The magnetization curve of the spin-½ Heisenberg double sawtooth chain

Each cell n ∈ ℤ has spins aₙ, bₙ and cₙ of length ½ (ħ = 1), and

H = H₀ − h Sᶻ_total, with H₀ = Σₙ [−aₙ·bₙ − aₙ·cₙ − bₙ·aₙ₊₁ − cₙ·aₙ₊₁ + 2 aₙ·aₙ₊₁].

Bound M, the ground state's Sᶻ per cell, for h ≥ 0.

Bounds on energies, M and h are rounded outwards (lower ones down, upper ones up). Widths come from the printed bounds.

Let e(h) be the ground-state energy per cell. At h = 2, the translates of

K = −a₁·b₁ − a₁·c₁ − b₁·a₂ − c₁·a₂ + 2 a₁·a₂ − aᶻ₁ − aᶻ₂ − 2 bᶻ₁ − 2 cᶻ₁

add up to H. The sectors of K begin at 2.5 for total Sᶻ = −2 (1 state), 0.5 for −1 (4), −1.5 for 0 (6), −3.5 for 1 (4) and −3.5 for 2 (1). So e(2) ≥ −3.5.

Below, L ≤ e comes in the same way from clusters of up to ten spins, with the best added operator that cancels between translates. A matrix-product state with ⟨H₀⟩ ≤ ε and magnetization m (both rounded safely) gives e ≤ U = ε − hm, rounded up. Reversing all spins shows that M ≥ 0 for h > 0. A ground state at h is a trial state at h′, so (h′ − h)M ≤ U(h) − L(h′), and the best h′ on each side gives the last column. A cluster certificate proves M = 1.5 for h > 2.001.

h | ε | m | U | L | proved M
0 | −1.0591 | 0.2666 | −1.0591 | −1.131 | within ±1.20
0.2 | −1.056 | 1.1066 | −1.2773 | −1.33 | 0.73 to 1.22
0.4 | −1.0485 | 1.1316 | −1.5011 | −1.552 | 0.92 to 1.25
0.6 | −1.0366 | 1.1555 | −1.7299 | −1.779 | 0.99 to 1.27
0.8 | −1.0194 | 1.1799 | −1.9633 | −2.013 | 1.05 to 1.29
1 | −0.9961 | 1.2059 | −2.202 | −2.253 | 1.09 to 1.30
1.2 | −0.9647 | 1.2343 | −2.4458 | −2.50001 | 1.11 to 1.32
1.4 | −0.9225 | 1.2668 | −2.696 | −2.75001 | 1.14 to 1.34
1.6 | −0.8637 | 1.3058 | −2.9529 | −3.00001 | 1.17 to 1.37
1.8 | −0.7742 | 1.3583 | −3.2191 | −3.25001 | 1.20 to 1.41
2 | −0.49999 | 1.5 | −3.49999 | −3.5 | 1.24 to 1.5
2.2 | −0.5 | 1.5 | −3.8 | −3.8 | 1.5

The trial magnetization rises at every step of this grid until it saturates.

At h = 1, the rows 0.2 and 2 give (−1.33 + 2.202)/0.8 ≤ M ≤ (−2.202 + 3.5)/1. That interval depends on the cluster (a run of sites in the order a₁, b₁, c₁, a₂, …) as follows.

best of up to three clusters of each length, by the sum of both L | L(0.2) | L(2) | M(1) | width, as a part of saturation | time
a₁…a₂ | −1.70001 | −3.5 | 0.62 to 1.30 | 45% | 0.05 s
a₁…b₂ | −1.70001 | −3.50001 | 0.62 to 1.30 | 45% | 0.07 s
a₁…c₂ | −1.70001 | −3.50001 | 0.62 to 1.30 | 45% | 0.08 s
a₁…a₃ | −1.403 | −3.50001 | 0.99 to 1.30 | 21% | 0.2 s
a₁…b₃ | −1.402 | −3.50001 | 1.00 to 1.30 | 20% | 0.5 s
a₁…c₃ | −1.402 | −3.50001 | 1.00 to 1.30 | 20% | 1 s
first table (up to 10 spins) | −1.33 | −3.5 | 1.09 to 1.30 | 14% | 7 s

The rounded table can't prove an exactly flat plateau, but it limits how wide one can be. A state of magnetization M has ⟨H₀⟩ ≥ L + hM for every row of the first table. To be a ground state it must lie at or below every trial energy, which is possible only between the fields listed here for chosen values of M.

M | ⟨H₀⟩ ≥ | lowest h | highest h
0 | −1.131 | 0 | (−1.056 + 1.131)/1.1066 ≤ 0.07
1/2 | −1.131 | 0 | (−1.056 + 1.131)/(1.1066 − 0.5) ≤ 0.13
1 | −1.13 | 0 | (−1.0366 + 1.13)/(1.1555 − 1) ≤ 0.61